Adsorbed layer on the centred rectangular lattice, with a hard core, V₂, V₃ and V₅

The infinite centred rectangular lattice consists of the integer points (x, y) with x + y even, with metric R² = x² + 2y². Each site has an occupation n = 0 or 1, and H = Σ V nᵢnⱼ, counting each pair once, with couplings labelled by symmetry class. No two particles may form a pair of class 1. The particles model adatoms on the long-bridge sites of a bcc(110) face, ignoring any lower symmetry of the substrate.

class | R² | example | pairs per site
1 | 3 | (0,0) to (1,1) | 2
2 | 4 | (0,0) to (2,0) | 1
3 | 8 | (0,0) to (0,2) | 1
5 | 12 | (0,0) to (2,2) | 2

Bound the least energy per site E₀ at each coverage θ from 0 to close packing, for (V₂, V₃, V₅) = (10, −2, 3), (−3, −1, 1), (4, 1, −1), (6, 3, 1), (12, 13, 4), (2, 1, 1) and (20, 21, 16).

With spatial averages θ = ⟨n⟩ and P = ⟨nᵢnⱼ⟩, the energy per site is E = V₂P₂ + V₃P₃ + 2V₅P₅. An inequality that holds in every state of a small cluster can be averaged over all the cluster's symmetry images. That makes it a linear constraint on these moments in any configuration, periodic or not. Below, a, b, c, … are the values on a cluster's sites, in order, and brackets give the classes of their pairs. Coexisting domains of two structures attain the chord between their points (θ, E). Kanamori's method proves a chord to be E₀ by writing E minus the chord as a sum of nonnegative terms.

For (10, −2, 3), E = 10P₂ − 2P₃ + 6P₅. A search of periodic cells suggests these structures, with moments (θ, P₂, P₃, P₅):
I: the empty lattice; (0, 0, 0, 0); E = 0
II: particles only where x ≡ 0 mod 3 (3-site cell); (1/3, 0, 1/3, 0); E = −2/3
III: particles only where x ≡ 0 mod 2 (2-site cell); (1/2, 1/2, 1/2, 1/2); E = 7

On the pair a (0,0), b (0,2) [in class 3], L₁ = ⟨b(1−a)⟩ = θ − P₃ ≥ 0.
Chord I–II is exact, as E + 2θ = 2L₁ + 10P₂ + 6P₅ ≥ 0.
On the straight row a (0,0), b (1,1), c (2,2) [ab, bc excluded; ac in class 5], the integer N = a+b+c has ⟨N⟩ = 3θ and ⟨N²⟩ = 3θ + 2P₅, so (N−1)(N−2) ≥ 0 gives L₂ = 1 − 3θ + P₅ ≥ 0.
On (0,0), (2,0), (1,1) [ac, bc excluded; ab in 2], (a+b+c−1)(a+b+c−2) ≥ 0 gives L₃ = 1 − 3θ + P₂ ≥ 0.
Chord II–III is exact, as E − (46θ − 16) = 2L₁ + 6L₂ + 10L₃ ≥ 0.
On (0,0), (2,2) [in class 5], L₄ = ⟨b(1−a)⟩ = θ − P₅ ≥ 0.
Also 1/2 − θ = (1/2)L₂ + (1/2)L₄, so III is close-packed.

So at chemical potential μ the ground state has θ = 1/3 for −2 < μ < 46. A linear program at fixed θ also bounds E₀, starting from the range that the one-site moment leaves each term alone (Fréchet's inequalities). The table gives its bound at the θ of II and III as larger clusters are admitted, and the worst gap there, relative to |E| = 7 of III.

θ | 1/3 | 1/2 | gap
each term alone (Fréchet) | −2/3 | −1 | 114%
plus L on ≤ 3 sites | −2/3 | 7 | 0

For (−3, −1, 1), E = −3P₂ − P₃ + 2P₅. The candidates are:
I: θ = 0, E = 0
IV: particles only where y ≡ 0 mod 3 (3-site cell); (1/3, 1/3, 0, 0); E = −1
III: θ = 1/2, E = −1

On (0,0), (2,0) [in class 2], L₅ = ⟨b(1−a)⟩ = θ − P₂ ≥ 0.
On (0,0), (2,0), (0,2) [ab in 2; ac in 3; bc in 5], (b+c−a)(b+c−a−1) ≥ 0 gives L₆ = θ − P₂ − P₃ + P₅ ≥ 0.
Chord I–IV is exact, as E + 3θ = 2L₅ + L₆ + P₅ ≥ 0.
Chord IV–III is exact, as E + 1 = L₂ + 2L₅ + L₆ ≥ 0.
So θ = 1/3 for −3 < μ < 0. At θ = 1/3 the linear program's bound, with Fréchet's inequalities always kept, drops from −1 to −4/3 without L₆. No other single L matters there.

For (4, 1, −1), E = 4P₂ + P₃ − 2P₅. The candidates are:
I: θ = 0, E = 0
V: particles only at (0,0), with periods (2,2), (2,−2) (4-site cell); (1/4, 0, 0, 1/4); E = −1/2
III: θ = 1/2, E = 3/2

Chord I–V is exact, as E + 2θ = 2L₄ + 4P₂ + P₃ ≥ 0.
On the sites of L₆, (a+b−c)(a+b−c−1) ≥ 0 gives L₇ = θ + P₂ − P₃ − P₅ ≥ 0.
On the rhombus a (1,−1), b (0,0), c (2,0), d (1,1) [ab, ac, bd, cd excluded; bc in 2; ad in 3], N = a+b+c+d has ⟨N⟩ = 4θ and ⟨N²⟩ = 4θ + 2P₂ + 2P₃, so (N−1)(N−2) ≥ 0 gives L₈ = 1 − 4θ + P₂ + P₃ ≥ 0.
Chord V–III is exact, as E − (8θ − 5/2) = (1/2)L₄ + (3/2)L₇ + (5/2)L₈ ≥ 0.
So θ = 1/4 for −2 < μ < 8. At θ = 1/2 the linear program's bound drops from 3/2 to 1 without L₈. No other single L matters there.

For (6, 3, 1), E = 6P₂ + 3P₃ + 2P₅. The candidates are:
I: θ = 0, E = 0
VI: particles only where 2x + y ≡ 0 mod 5 (5-site cell); (1/5, 0, 0, 0); E = 0
VII: particles only where 3x − y ≡ 0 mod 8 (4-site cell); (1/4, 0, 0, 1/8); E = 1/4
II: θ = 1/3, E = 1
III: θ = 1/2, E = 11/2

Chord I–VI is exact, as E = 6P₂ + 3P₃ + 2P₅ ≥ 0.
On a (0,0), b (2,0), c (1,1), d (0,2), e (2,2) [ac, bc, cd, ce excluded; ab, de in 2; ad, be in 3; ae, bd in 5], N = a+b+c+d+e has ⟨N⟩ = 5θ and ⟨N²⟩ = 5θ + 4P₂ + 4P₃ + 4P₅, so (N−1)(N−2) ≥ 0 gives L₉ = 1 − 5θ + 2P₂ + 2P₃ + 2P₅ ≥ 0.
Chord VI–VII is exact, as E − (5θ − 1) = L₉ + 4P₂ + P₃ ≥ 0.
Chord VII–II is exact, as E − (9θ − 2) = L₈ + L₉ + 3P₂ ≥ 0.
Chord II–III is exact, as E − (27θ − 8) = 3L₁ + 2L₂ + 6L₈ ≥ 0.
So θ = 1/5 for 0 < μ < 5, θ = 1/4 for 5 < μ < 9 and θ = 1/3 for 9 < μ < 27. At θ = 1/2 the linear program's bound drops from 11/2 to 4 without L₈. No other single L matters there.

For (12, 13, 4), E = 12P₂ + 13P₃ + 8P₅. The candidates are:
I: θ = 0, E = 0
VI: θ = 1/5, E = 0
VII: θ = 1/4, E = 1
IV: θ = 1/3, E = 4
III: θ = 1/2, E = 33/2

Chord I–VI is exact, as E = 12P₂ + 13P₃ + 8P₅ ≥ 0.
Chord VI–VII is exact, as E − (20θ − 4) = 4L₉ + 4P₂ + 5P₃ ≥ 0.
Chord VII–IV is exact, as E − (36θ − 8) = 4L₈ + 4L₉ + P₃ ≥ 0.
Chord IV–III is exact, as E − (75θ − 21) = 8L₂ + L₅ + 13L₈ ≥ 0.
So θ = 1/5 for 0 < μ < 20, θ = 1/4 for 20 < μ < 36 and θ = 1/3 for 36 < μ < 75. At θ = 1/2 the linear program's bound drops from 33/2 to 10 without L₈. No other single L matters there.

For (2, 1, 1), E = 2P₂ + P₃ + 2P₅. The candidates are:
I: θ = 0, E = 0
VI: θ = 1/5, E = 0
II: θ = 1/3, E = 1/3
III: θ = 1/2, E = 5/2

Chord I–VI is exact, as E = 2P₂ + P₃ + 2P₅ ≥ 0.
Chord VI–II is exact, as E − ((5/2)θ − 1/2) = (1/2)L₉ + P₂ + P₅ ≥ 0.
Chord II–III is exact, as E − (13θ − 4) = L₁ + 2L₂ + 2L₈ ≥ 0.
So θ = 1/5 for 0 < μ < 5/2 and θ = 1/3 for 5/2 < μ < 13. At θ = 1/2 the linear program's bound drops from 5/2 to 2 without L₈. No other single L matters there.

For (20, 21, 16), E = 20P₂ + 21P₃ + 32P₅. The candidates are:
I: θ = 0, E = 0
VI: θ = 1/5, E = 0
IV: θ = 1/3, E = 20/3
III: θ = 1/2, E = 73/2

Chord I–VI is exact, as E = 20P₂ + 21P₃ + 32P₅ ≥ 0.
Chord VI–IV is exact, as E − (50θ − 10) = 10L₉ + P₃ + 12P₅ ≥ 0.
Chord IV–III is exact, as E − (179θ − 53) = 32L₂ + L₅ + 21L₈ ≥ 0.
So θ = 1/5 for 0 < μ < 50 and θ = 1/3 for 50 < μ < 179. At θ = 1/2 the linear program's bound drops from 73/2 to 26 without L₈. No other single L matters there.

The searches whose results were kept took 0.01 s, with candidate clusters and inequalities already listed.